The ground-state spin of spins 3/2 on a polyhedron of 8 triangles and 2 quadrilaterals

All 8 sites have spin s = 3/2. H = Σ J Sᵢ·Sⱼ over 16 bonds:
J = 1 on 1–2, 1–3, 1–4, 2–3, 2–5, 3–4, 3–5, 3–6, 4–5, 4–6, 4–7, 5–6, 5–8, 6–7, 6–8, 7–8
Without diagonalizing, which total spin from 0 to 12 has the least energy E(S)? M is the total Sᶻ.

Bounds are rounded outwards (lower ones down, upper ones up). Differences and the percentage come from the printed bounds.

Lieb–Mattis fails on the loop 1–2–3–1, with its 3 antiferromagnetic bonds. A best collinear state turns 2, 3, 4, 8 down and frustrates 2–3, 3–4, 5–6, 6–7, for an energy −36 + 2×9 = −18 and |M| = 0.

S(A) sums the spins on the sites A, and a ⊗ b → c gives the sizes of two spins and of their sum. In a coupled state Sᵢ acts as gᵢS(A) (projection theorem), with g = 1 at first. Joining A to B adds the energy K times the product S(A)·S(B), where K = Σ J gᵢgⱼ over the bonds between them:
  Align S(1,5) to 3: g = 1/2.
  Align S(4,8) to 3: g = 1/2.
  S(4,8) with S₇, 3 ⊗ 3/2 → 3/2: product (3.75 − 12 − 3.75)/2 = −6, K = 2×1×(1/2) = 1, energy −6; g scales by (12 − 6)/3.75 = 8/5 and −3/5.
  S₃ with S(4,7,8), 3/2 ⊗ 3/2 → 3: product (12 − 3.75 − 3.75)/2 = 2.25, K = 1×(4/5) = 0.8, energy 1.8; g scales by 1/2 and 1/2.
  S(3,4,7,8) with S₆, 3 ⊗ 3/2 → 3/2: product (3.75 − 12 − 3.75)/2 = −6, K = 1×(1/2) + 2×1×(2/5) + 1×(−3/10) = 1, energy −6; g scales by (12 − 6)/3.75 = 8/5 and −3/5.
  S₂ with S(3,4,6,7,8), 3/2 ⊗ 3/2 → 3: product (12 − 3.75 − 3.75)/2 = 2.25, K = 1×(4/5) = 0.8, energy 1.8; g scales by 1/2 and 1/2.
  S(1,5) with S(2,3,4,6,7,8), 3 ⊗ 3 → 0: product (0 − 12 − 12)/2 = −12, K = 2×1×(1/2)×(1/2) + 2×1×(2/5)×(1/2) + 3×1×(8/25)×(1/2) + 1×(−3/10)×(1/2) = 1.23, energy −14.76.
So min E ≤ −2×6 + 2×1.8 − 14.76 = −23.16, with S = 0. A matrix-product state certifies E(0) ≤ −25.028. Any sector with a lower bound above that is out.

Split H − 4.5M into solvable pieces, whose minima add up to a lower bound. M′ is a piece's own M:
  0.4 S₁·S₄ − 0.5M′ is least at 3/2 ⊗ 3/2 → 1: 0.4×(−2.75) − 0.5×1 = −1.6; likewise S₂·S₅, S₄·S₇ and S₅·S₈
  0.6 S₄·S(1,7) − 1.5M′ is least at 3/2 ⊗ 3 → 3/2: 0.6×(−6) − 1.5×(3/2) = −5.85; likewise S₅·S(2,8)
  0.5 S(1,2,3)² − 2.5M′ is least at spin 3/2: 0.5×3.75 − 2.5×(3/2) = −1.875; likewise S(6,7,8)²
  0.5 S(3,4,5,6)² − 2M′ is least at spin 1: 0.5×2 − 2×1 = −1
Bonds in several pieces get their full J: 0.6 + 0.4 = 1 on 1–4 (and bonds equivalent by symmetry). The pieces' fields total 2.5 + 1.5 + 0.5 = 4.5 on 1, 2, 7, 8; 2.5 + 2 = 4.5 on 3, 6; 2 + 1.5 + 2×0.5 = 4.5 on 4, 5. Subtract the squares' s(s+1) terms, 18.75. The sum is −4×1.6 − 2×5.85 − 2×1.875 − 1 − 18.75 = −41.6, so at M = S, E(S) ≥ −41.6 + 4.5S. That reaches −25.028 at S ≈ 3.68, and excludes S ≥ 4.

A moment bound minimizes ⟨H⟩ requiring only ⟨O†O⟩ ≥ 0 for spin polynomials O of a given degree (at degree 3, scalars and vectors on connected sites), and that S² acts as S(S+1) in the moments used. Optimality adds two facts about a sector's lowest state: ⟨[H, Sᵢ·Sⱼ×Sₖ]⟩ = 0, and ⟨[O, [H, O]]⟩ ≥ 0 for O = Σ c Sᵢ·Sⱼ. Certified bounds on E(S) (costs are for S = 0), with a dash where one wasn't run:
S | multiplets | degree 1 (10 moments, <0.1 s) ≥ | degree 2 (128, <0.1 s) ≥ | + optimality (128, <0.1 s) ≥ | + degree 3 (851, 2 s) ≥ | trial ≤
0 | 364 | −32.477 | −25.452 | −25.353 | −25.039 | −25.028
1 | 1000 | −31.781 | −24.774 | −24.687 | −24.367 | −24.318
2 | 1400 | −30.386 | −23.365 | – | – | –
3 | 1505 | −28.284 | −21.228 | – | – | –
The spins not listed are already excluded.

Degree 1 removes none; degree 2 removes S = 1, 2 and 3. E(0) is enclosed to 0.011 (0.044% of 25.028). So the ground state has S = 0, as the collinear state suggests. The lowest level of another spin lies between −24.367 + 25.028 = 0.661 and −24.318 + 25.039 = 0.721 higher.

Uncertified, symmetrized ⟨Sᵢ·Sⱼ⟩ at S = 0 in the last relaxation (trial state in brackets), for one bond of each symmetry class: −2.42 (−2.42) on 1–2, −0.96 (−0.95) on 1–3, −2.61 (−2.61) on 1–4, −0.07 (−0.07) on 3–4, −3.11 (−3.12) on 3–6, −2.56 (−2.56) on 4–5.